Closed-form bounds for a C₂₂H₁₆ hydrocarbon with four hexagons in the Hubbard model

The molecule is C₂₂H₁₆, with the SMILES c1ccc(-c2ccc(-c3cccc4ccccc34)cc2)cc1. Its 22 carbons, numbered in that order, have one π orbital each, and the 25 bonds are 1–2–…–18, 19–20, 21–22, 1–22, 4–21, 5–20, 8–19, 9–18 and 13–18. The Hamiltonian is H = −t Σ hᵢⱼ + U Σ nᵢ↑nᵢ↓, where hᵢⱼ = Σσ (c†ᵢσ cⱼσ + h.c.) hops along a bond. Here t = 1 and U = 2.4, so energies are in units of t.

We bracket E₀, the lowest energy of this finite lattice model with 22 π electrons, from the bond graph and its spectrum. Working figures are rounded, while bounds come from interval arithmetic.

Bounds are rounded outwards (lower ones down, upper ones up), and working figures to the nearest. Gaps and percentages come from the printed bounds.

The graph is bipartite, with the 11 atoms 1, 3, 5, 7, 9, 11, 13, 15, 17, 19 and 21 on one sublattice and 11 on the other, so by Lieb's theorem the ground state has spin 0. Its adjacency matrix A has no zero eigenvalues, and the eigenvalues are ±x, where y = x² solves y¹¹ − 25y¹⁰ + 266y⁹ − … − 144 = 0. So x = 2.42767, 2.25584, 1.96165, 1.65280, 1.47245, 1.17765, 1 (three times), 0.80538 and 0.48393. Dropping the repulsion gives E₀ ≥ −2Σx ≥ −30.475.

At half filling the repulsion equals 1.2Σ(nᵢ − 1)². Shared equally among each atom's bonds, it leaves 25 dimers, whose lowest states are singlets at w/2 − √(w²/4 + 4), with w the mean of 2.4/degree over the two ends.

degrees | bonds | w | energy ≥
2 and 2 | 11 | 6/5 | −1.4881
2 and 3 | 10 | 1 | −1.5616
3 and 3 | 4 | 4/5 | −1.6397

These add up to −38.5439, worse than dropping the repulsion. Give each atom all of its repulsion and half of each hop. Its d neighbours act as one orbital with hopping √d/2, so that star's lowest energy is 0.6 − √(0.36 + d). With 16 of degree 2 and six of degree 3, E₀ ≥ −16×0.9363 − 6×1.2331 = −22.3794.

Langer and Mattis's bound splits H − 13.2 by spin, into two copies of Tσ + 0.6Σsᵢ(nᵢσ − ½), where Tσ is one spin's hopping and sᵢ = 2nᵢ,−σ − 1 = ±1 is conserved. With s the diagonal matrix of those signs, each is at least −½tr√(A² + 0.36 − 0.6(As + sA)). Changing sign on one sublattice reverses only the last term, so by concavity it can be dropped:
E₀ ≥ 13.2 − tr√(A² + 0.36) ≈ 13.2 − 2(2.5007 + 2.3343 + 2.0514 + 1.7583 + 1.5900 + 1.3217 + 3×1.1662 + 1.0043 + 0.7708) = −20.4602, and the certified bound is E₀ ≥ −20.461.

For upper bounds, let the two spins fill the negative levels of −A with opposite staggered potentials ±Δ. At Δ = 0.3, with ω = √(x² + Δ²), each eigenvalue ±x contributes −x²/ω to the hopping energy and Δ/ω to the total staggered moment.

x | eigenvalues | ω | x²/ω | Δ/ω
2.42767 | 2 | 2.44614 | 2.40934 | 0.12264
2.25584 | 2 | 2.27570 | 2.23615 | 0.13183
1.96165 | 2 | 1.98446 | 1.93910 | 0.15117
1.65280 | 2 | 1.67981 | 1.62622 | 0.17859
1.47245 | 2 | 1.50270 | 1.44281 | 0.19964
1.17765 | 2 | 1.21526 | 1.14120 | 0.24686
1.00000 | 6 | 1.04403 | 0.95783 | 0.28735
0.80538 | 2 | 0.85944 | 0.75472 | 0.34906
0.48393 | 2 | 0.56938 | 0.41130 | 0.52689

The hopping energy is −29.66866, and the moment per atom is m = 0.251703. Each atom's double occupancy is (1 − mᵢ²)/4, and uneven moments only lower the total, so this spin-density wave's repulsion is at most 13.2(1 − m²) ≈ 12.36372, and E₀ ≤ −17.304. A self-consistent unrestricted determinant reaches −17.316, with |n↑ − n↓| = 0.36 (12), 0.33 (10, 14), 0.32 (17), 0.30 (7, 11, 19), 0.29 (6, 9, 15, 16, 20), 0.26 (3, 21), 0.25 (1), 0.24 (5, 8), 0.23 (2, 22), 0.22 (18) and 0.21 (4, 13) on the atoms in brackets.

The free determinant Φ can also be mixed with Σ(nᵢ↑ − ½)(nᵢ↓ − ½)Φ. Φ's bond orders pᵢⱼ = (sign A)ᵢⱼ are 0.660 (1–2), 0.677 (2–3), 0.616 (3–4), 0.376 (4–5), 0.609 (5–6), 0.691 (6–7), 0.605 (7–8), 0.392 (8–9), 0.664 (9–10), 0.510 (9–18), 0.619 (10–11), 0.714 (11–12), 0.551 (12–13), 0.555 (13–14), 0.523 (13–18), 0.723 (14–15), 0.606 (15–16), 0.718 (16–17) and 0.568 (17–18) up to symmetry. Before rounding, they have Σp⁴ = 3.946 over all pairs and Σp³ = 5.996 over bonds. By Wick's theorem the new state has norm² v = (22 + 2×3.946)/16 = 1.868, and lies (30.475 + 2×5.996)/(4v) = 5.683 above Φ. This two-state mixture has about −17.275 + 2.8415 − √(2.8415² + 5.76v), and gives E₀ ≤ −18.773.

With the two-state mixture, −20.461 ≤ E₀ ≤ −18.773, a gap of 9.0% of that state's binding energy from separate atoms. Redoing the closed-form constructions at other U, with Δ retuned (to 0, the free determinant, for U ≤ 2), gives:

U | E₀ ≥ | ≤ spin-density wave | ≤ two-state mixture | gap to the best of these
0.5 | −27.878 | −27.724 | −27.805 | 0.26%
1 | −25.574 | −24.974 | −25.286 | 1.1%
2 | −21.746 | −19.474 | −20.576 | 5.7%
4 | −16.379 | −11.545 | −11.794 | 39%
8 | −10.566 | −6.114 | 5.069 | 73%
16 | −5.931 | −3.107 | 38.314 | 91%